Weighted Anderson clusters for the spin-1 Heisenberg two-leg ladder

Each cell n ∈ ℤ has spins aₙ and bₙ of length 1 (ħ = 1), and

H = Σₙ [aₙ·aₙ₊₁ + bₙ·bₙ₊₁ + aₙ·bₙ].

Bound the ground-state energy per cell, e, by sharing each coupling among its copies in a finite cluster, equally and then optimally.

Gaps and percentage ranges come from the printed, rounded bounds, and the ranges are rounded outwards (lower ends down, upper ends up). A tiny safety margin can put a bound just below a level that is a round number.

If the translates of K add up to H, then e is at least K's lowest level. All bounds are verified and rounded outwards. On the consecutive sites a₁, b₁, a₂, b₂ (written a₁…b₂), equal shares give

K = a₁·a₂ + b₁·b₂ + (1/2) (a₁·b₁ + a₂·b₂).

For total spin 0, with a₁ + b₁ of length 0, 1 or 2, the matrix is [[−2, −4√3/3, 0], [−4√3/3, −2, −√15/3], [0, −√15/3, −2]]. The sectors of K begin at −2 − √7 ≈ −4.646 for total spin 0 (3 multiplets), −3.851 for 1 (6), −2.303 for 2 (6), 0 for 3 (3) and 3 for 4 (1). So e ≥ −4.646.

On a₁…b₃, equal shares give

K = (1/2) (a₁·a₂ + a₂·a₃ + b₁·b₂ + b₂·b₃) + (1/3) (a₁·b₁ + a₂·b₂ + a₃·b₃).

The lowest sectors of K begin at −4.147 for total spin 0 (15 multiplets), −3.848 for 1 (36), −3.243 for 2 (40) and −2.286 for 3 (29). So e ≥ −4.147.

The lowest multiplet has ⟨a₁·b₁⟩ = −1.47, ⟨a₂·b₂⟩ = −1.07 and ⟨a₃·b₃⟩ = −1.47. To first order, moving part of a positive coupling to a copy with a higher mean raises the level. Optimizing and rounding gives

K = 0.5 a₁·a₂ + 0.5 a₂·a₃ + 0.5 b₁·b₂ + 0.5 b₂·b₃ + a₂·b₂.

The lowest sectors of K begin at −4.00000 for total spin 0, −3.913 for 1, −3.714 for 2 and −3.307 for 3. So e ≥ −4.00001.

Matrix-product states of bond dimension χ give e ≤ −3.397 (χ = 2), −3.689 (χ = 4), −3.727 (χ = 8), −3.750 (χ = 16), −3.755 (χ = 32) and −3.756 (χ = 48). For 7 of the 12 clusters tried, picked by their results, the table has the lower bound with equal shares, that level's total spin, and the bound with optimized shares. A gap is the distance to −3.756 as a fraction of |e| ≈ 3.756.

cluster | spins | states | equal shares | total spin | gap | optimized | gap | time
a₁…b₂ | 4 | 81 | −4.646 | 0 | 24% | −4.646 | 24% | 0.01 s
a₁…a₃ | 5 | 243 | −4.225 | 1 | 12% | −4.210 | 12% | 0.04 s
b₁…a₄ | 6 | 729 | −3.942 | 2 | 5.0% | −3.939 | 4.9% | 0.09 s
a₁…a₄ | 7 | 2187 | −3.992 | 1 | 6.3% | −3.919 | 4.3% | 0.2 s
a₁…b₄ | 8 | 6561 | −4.030 | 0 | 7.3% | −3.895 | 3.7% | 0.9 s
b₁…a₅ | 8 | 6561 | −3.971 | 0 | 5.7% | −3.913 | 4.2% | 0.4 s
a₁…a₅ | 9 | 19683 | −3.929 | 1 | 4.6% | −3.855 | 2.6% | 1 s

So −3.855 ≤ e ≤ −3.756. The lower bound comes from the row a₁…a₅, whose shares are listed below. Optimized, a₁…a₄ already beats the −3.929 of nine spins with equal shares. On a₁…a₄ optimizing gains 0.073. With the rest kept equal, reweighting aₙ·aₙ₊₁ alone recovers 13% of the unrounded gain; bₙ·bₙ₊₁ alone, 0.2%; aₙ·bₙ alone, 64% (separate gains need not add up).

On a₁…a₅, the rounded shares below, listed from left to right, prove e ≥ −3.855. At the optimum, some state of the lowest level gives all copies of a term one mean. The means are uncertified.

term | copies' means at equal shares | new shares | common mean at the optimum | trial state
aₙ·aₙ₊₁ | −1.36, −1.24, −1.19, −1.40 | 0.18, 0.37, 0.32, 0.13 | −1.263 | −1.224
bₙ·bₙ₊₁ | −1.40, −1.19, −1.41 | 0.22, 0.48, 0.3 | −1.297 | −1.224
aₙ·bₙ | −1.48, −1.21, −1.22, −1.27 | 0.01, 0.38, 0.46, 0.15 | −1.295 | −1.309

The classical energy is −3, so fluctuations deepen it by 25.2 to 28.5%. Linear spin-wave theory gives −3.7109, above [−3.855, −3.756].

With coupling J on aₙ·bₙ, the cluster a₁…b₃ has these rounded best shares. The upper bounds use χ ≤ 16.

J | equal-share bound | shares of aₙ·aₙ₊₁ | bₙ·bₙ₊₁ | aₙ·bₙ | e ≥ | e ≤
0.25 | −3.246 | 0.5, 0.5 | 0.5, 0.5 | −0.1, 0.45, −0.1 | −3.118 | −2.915
0.5 | −3.522 | 0.5, 0.5 | 0.5, 0.5 | 0, 0.6, −0.1 | −3.384 | −3.153
1.5 | −4.850 | 0.5, 0.5 | 0.5, 0.5 | 0.25, 1.25, 0 | −4.709 | −4.450
2 | −5.609 | 0.5, 0.5 | 0.5, 0.5 | 0.25, 1.5, 0.25 | −5.467 | −5.218